XY network of six spins with a uniform cavity mode

With Pauli matrices X, Y, Z, and no cut-off on the quanta, whose energy is the unit,
H = h + a†a + gV(a + a†), g = 0.2,
h = 0.25(X₁ + X₂ + X₃ + X₄ + X₅ + X₆) − 0.5(X₁X₂ + Y₁Y₂ + X₁X₆ + Y₁Y₆ + X₂X₃ + Y₂Y₃ + X₂X₆ + Y₂Y₆ + X₃X₄ + Y₃Y₄ + X₃X₅ + Y₃Y₅ + X₄X₅ + Y₄Y₅ + X₅X₆ + Y₅Y₆),
V = Z₁ + Z₂ + Z₃ + Z₄ + Z₅ + Z₆.
Enclose the lowest energy E.

Bounds are rounded outwards (lower ones down, upper ones up). Gaps come from the printed numbers.

h has the lowest level −6.0792. With |A|² = A†A, dropping |a + gV|² leaves h − 0.04V² ≥ −6.169, where
V² = 6 + 2(Z₁Z₂ + Z₁Z₃ + Z₁Z₄ + Z₁Z₅ + Z₁Z₆ + Z₂Z₃ + Z₂Z₄ + Z₂Z₅ + Z₂Z₆ + Z₃Z₄ + Z₃Z₅ + Z₃Z₆ + Z₄Z₅ + Z₄Z₆ + Z₅Z₆).
The bound ignores the commutators
C = [h, V] = −0.5i(Y₁ + Y₂ + Y₃ + Y₄ + Y₅ + Y₆),
D = [V, C] = −X₁ − X₂ − X₃ − X₄ − X₅ − X₆,
C†C = 1.5 + 0.5(Y₁Y₂ + Y₁Y₃ + Y₁Y₄ + Y₁Y₅ + Y₁Y₆ + Y₂Y₃ + Y₂Y₄ + Y₂Y₅ + Y₂Y₆ + Y₃Y₄ + Y₃Y₅ + Y₃Y₆ + Y₄Y₅ + Y₄Y₆ + Y₅Y₆).

Eigenstates have ⟨[H, Va]⟩ = ⟨(C − V)a − gV²⟩ = 0. Adding cg times this and its adjoint turns the square into |a + g(1 − c)V − gcC|², and leaves h − g²[(1 + c²)V² − c(1 − c)D + c²C†C]. Its lowest level, a lower bound on E for any c, is at least −6.146 at c = 0.15, −6.143 at 0.2, −6.142 at 0.25, −6.143 at 0.3 and −6.152 at 0.4 (near the best of eleven values tried, 30 ms in all). For c = 0.25 the operator is
h − 0.0425V² + 0.0075D − 0.0025C†C = −0.25875 + 0.2425(X₁ + X₂ + X₃ + X₄ + X₅ + X₆) − 0.5(X₁X₂ + X₁X₆ + X₂X₃ + X₂X₆ + X₃X₄ + X₃X₅ + X₄X₅ + X₅X₆) − 0.50125(Y₁Y₂ + Y₁Y₆ + Y₂Y₃ + Y₂Y₆ + Y₃Y₄ + Y₃Y₅ + Y₄Y₅ + Y₅Y₆) − 0.085(Z₁Z₂ + Z₁Z₃ + Z₁Z₄ + Z₁Z₅ + Z₁Z₆ + Z₂Z₃ + Z₂Z₄ + Z₂Z₅ + Z₂Z₆ + Z₃Z₄ + Z₃Z₅ + Z₃Z₆ + Z₄Z₅ + Z₄Z₆ + Z₅Z₆) − 0.00125(Y₁Y₃ + Y₁Y₄ + Y₁Y₅ + Y₂Y₄ + Y₂Y₅ + Y₃Y₆ + Y₄Y₆).

The adiabatic bound works with the coordinate q = (a + a†)/2 instead. The zero-point energy of an oscillator of frequency κ gives a†a ≥ (1 − κ²)q² − (1 − κ)/2, and what is left can be minimized at each q. The lowest level of h + 0.4qV is concave in q, so it lies above its chords, and its slope is at most 2.4 in size. At q = 0, ±0.2, …, ±1.4 it is at least −6.08, −6.09, −6.122, −6.174, −6.247, −6.34, −6.453, −6.585. With κ = 0.7 the worst piece is −6.08 − 0.05q + 0.51q² − 0.15, at q ≈ 0.049, so E ≥ −6.232. A finer and wider grid gives −6.155 at κ = 0.85, and a coherent state at q = 0 gives E ≤ −6.079.

Ritz gives −6.1160 with 1 quantum, −6.11878 with 2 and −6.1190000 with 4. From below, E ≥ x if every 64×64 pivot Fₙ = h + n − x − (n + 1)g²VFₙ₊₁⁻¹V is positive, where a completed square shows Fₙ ≥ n/2 for large n. With that and Ritz at 17 quanta, E is in [−6.1190011, −6.1190010] (0.1 s). Relative to the shift from h's level (≈ 0.0398) the gaps are 126% (square), 58% (commutator) and 90% (adiabatic).

uncertified means | h | V² | D | C†C
lowest level at c = 0 | −6.07 | 2.42 | 5.41 | 3.11
at c = 0.25 | −6.07 | 2.39 | 5.39 | 3.14
Ritz state, with ⟨a†a⟩ ≈ 0.021 | −6.05 | 2.28 | 5.26 | 3.38

As g varies, with the lower bounds on the left:
g | square | commutator (c) | adiabatic (κ) | E | coherent state
0.05 | −6.085 | −6.083 (0.25) | −6.085 (0.99) | [−6.082, −6.081] | −6.079
0.1 | −6.101 | −6.094 (0.25) | −6.100 (0.96) | [−6.089, −6.088] | −6.079
0.15 | −6.128 | −6.113 (0.25) | −6.120 (0.92) | [−6.101, −6.100] | −6.079
0.2 | −6.169 | −6.142 (0.25) | −6.155 (0.85) | [−6.120, −6.119] | −6.079
0.3 | −6.307 | −6.244 (0.25) | −6.259 (0.65) | [−6.183, −6.182] | −6.079
0.4 | −6.663 | −6.591 (0.15) | −6.603 (0.05) | [−6.384, −6.383] | −6.115